Cutting a C₂₂H₁₆ hydrocarbon with four hexagons into fragments: lower bounds in the Hubbard model

The molecule is C₂₂H₁₆, with the SMILES C=Cc1ccc(C=C)c2c1ccc1c3ccccc3ccc12. Its 22 carbons, numbered in that order, have one π orbital each, and the 25 bonds are 1–2–…–8, 9–10–…–22, 3–10, 6–9, 9–22, 13–22 and 14–19. The Hamiltonian is H = −t Σ hᵢⱼ + U Σ nᵢ↑nᵢ↓, where hᵢⱼ = Σσ (c†ᵢσ cⱼσ + h.c.) hops along a bond. Here t = 1 and U = 2, so energies are in units of t.

We bound E₀, the lowest energy of this finite lattice model with 22 π electrons, using interacting pieces of at most six atoms.

Bounds are rounded outwards (lower ones down, upper ones up), unless marked “about”. Gaps and percentages come from the printed numbers.

From above, the best determinant found, which breaks spin symmetry with |n↑ − n↓| up to 0.36, gives −19.097 and a matrix-product state of bond dimension 300 gives E₀ ≤ −20.599, with a hopping energy of −28.6. For a lower bound, put xᵢ = nᵢ − 1 and qᵢ = xᵢ²/2. Since Σxᵢ = 0, the on-site terms equal 2Σqᵢ. If H is cut into pieces, E₀ is at least the sum of their lowest eigenvalues, each taken over all electron numbers N and spins S (Anderson's bound).

Start with the stars (an atom and its neighbours). A piece that lies inside a larger one is dropped. Each term is shared equally among those of the 20 pieces that contain it. Like pieces share a row.

piece | how many | N, S | energy ≥
−h₁₂ − (1/2)h₂₃ + 2q₁ + q₂ + (1/2)q₃ | 2 | 3, 1/2 | −1.5875
−(1/2)(h₂₃ + h₃₄ + h₃,₁₀) + q₂ + (1/2)(q₃ + q₁₀) + (2/3)q₄ | 2 | 4, 1 | −1.3557
−(1/2)(h₃₄ + h₄₅) + (1/2)q₃ + (2/3)(q₄ + q₅) | 8 | 3, 1/2 | −1.0743
−(1/2)(h₃,₁₀ + h₉,₁₀ + h₁₀,₁₁) + (1/2)(q₃ + q₉ + q₁₀) + (2/3)q₁₁ | 4 | 4, 1 | −1.4061
−(1/2)(h₆₉ + h₉,₁₀ + h₉,₂₂) + (1/2)(q₆ + q₉ + q₁₀ + q₂₂) | 1 | 4, 1 | −1.4242
−(1/2)(h₁₄,₁₉ + h₁₈,₁₉ + h₁₉,₂₀) + (1/2)(q₁₄ + q₁₉) + (2/3)(q₁₈ + q₂₀) | 1 | 4, 1 | −1.3877
−(1/2)(h₁₅,₁₆ + h₁₆,₁₇) + (2/3)(q₁₅ + q₁₆ + q₁₇) | 2 | 3, 1/2 | −1.0513

So E₀ ≥ −2×1.5875 − 2×1.3557 − 8×1.0743 − 4×1.4061 − 1.4242 − 1.3877 − 2×1.0513 = −25.0197. The pieces' ground states disagree: ⟨h₁₀,₁₁⟩ is 1.09 in {3, 9, 10, 11} but 1.41 in {10, 11, 12} (the trial state has 1.01), and ⟨q₃⟩ is 0.068 in {1, 2, 3} but 0.216 in {2, 3, 4, 10} (the trial state has 0.193). Moving a little of a term to the piece where it contributes the higher energy raises the sum.

The next table tunes the shares, then adds a free-electron piece that spans the whole graph (its minimum is −Σ|one-electron levels|), and then lets overlapping pieces trade terms Sᵢ·Sⱼ, xᵢxⱼ and longer hops that cancel in the sum. A linking piece is a bond that those rings miss, with its neighbours if that makes at most six.

pieces | how many | atoms in each | equal | tuned | free piece | trades | gap/hopping energy | seconds
bonds | 25 | 2 | −40.27 | −40.20 | −27.07 | −27.07 | 23% | 4.7
stars | 20 | 3–4 | −25.02 | −23.18 | −23.06 | −23.03 | 8.5% | 5.9
connected triples | 36 | 3 | −27.91 | −26.17 | −24.06 | −23.98 | 12% | 13
hexagons with linking pieces | 6 | 5–6 | −24.56 | −24.17 | −22.79 | −22.55 | 6.8% | 15
connected sets of four | 62 | 4 | −28.33 | −23.03 | −22.88 | −22.19 | 5.6% | 86
bonds with all their neighbours | 23 | 4–6 | −25.41 | −22.87 | −22.70 | −21.55 | 3.3% | 98

For the bonds with all their neighbours, the three steps remove 53%, 4% and 24% of the equal shares' gap. The connected sets of four end above the hexagons with linking pieces, although the latter have up to six atoms. Without the free piece, the tuned bonds do worse than simply dropping U, which gives about −30.09.

Here is a whole certificate on the hexagons with linking pieces, with the shares from the column “free piece” rounded. A piece's slack is its mean in the trial state less its bound.

piece | copies | N, S | energy ≥ | slack
−h₁₂ − 0.9h₂₃ − 0.3h₃₄ − 0.4h₃,₁₀ + 2(q₁ + q₂) + 1.6q₃ − 0.1q₄ + 0.5q₁₀ | 1 | 4, 0 or 6, 0 | −2.278 | 0.164
−0.5(h₃₄ + h₅₆) − 0.1(h₃,₁₀ + h₆₉) − 0.9h₄₅ + 0.4(q₃ + q₆) + 2.1(q₄ + q₅) | 1 | 6, 0 | −1.782 | 0.172
−0.3(h₅₆ + h₆₉) − 0.8h₆₇ − h₇₈ − 0.1q₅ + 1.6q₆ + 2(q₇ + q₈) + 0.6q₉ | 1 | 5, 1/2 | −2.067 | 0.147
−0.4h₉,₁₀ − 0.2h₉,₂₂ − 0.6h₁₀,₁₁ − 0.8h₁₁,₁₂ − 0.5h₁₂,₁₃ − 0.1h₁₃,₂₂ + 1.4q₉ + 1.5(q₁₀ + q₁₃) + 2(q₁₁ + q₁₂) + 0.3q₂₂ | 1 | 6, 0 | −1.839 | 0.498
−0.1(h₁₃,₁₄ + h₁₄,₁₉) − 0.2h₁₃,₂₂ − 0.5h₁₉,₂₀ − 0.8h₂₀,₂₁ − 0.6h₂₁,₂₂ + 0.5q₁₃ + 0.4q₁₄ + q₁₉ + 2(q₂₀ + q₂₁) + 1.7q₂₂ | 1 | 6, 0 | −1.654 | 0.413
−0.5h₁₄,₁₅ − 0.2h₁₄,₁₉ − 0.9h₁₅,₁₆ − (h₁₆,₁₇ + h₁₇,₁₈) − 0.6h₁₈,₁₉ + 1.6q₁₄ + 2(q₁₅ + q₁₆ + q₁₇ + q₁₈) + q₁₉ | 1 | 6, 0 | −3.460 | 0.276
−0.1(h₂₃ + h₄₅ + h₁₅,₁₆) − 0.2(h₃₄ + h₅₆ + h₆₇ + h₁₁,₁₂ + h₂₀,₂₁) − 0.5(h₃,₁₀ + h₁₂,₁₃ + h₁₄,₁₅ + h₁₉,₂₀) − 0.6(h₆₉ + h₉,₁₀) − 0.8h₉,₂₂ − 0.4(h₁₀,₁₁ + h₁₈,₁₉ + h₂₁,₂₂) − 0.9h₁₃,₁₄ − 0.7(h₁₃,₂₂ + h₁₄,₁₉) | 1 | free | −9.801 | 0.610

So E₀ ≥ −2.278 − 1.782 − 2.067 − 1.839 − 1.654 − 3.460 − 9.801 = −22.881. The slacks add up to 2.280, which is this certificate's gap up to rounding, and 27% of that lies in the free piece. The best entry in the table of all the cuts gives −21.55 ≤ E₀ ≤ −20.599.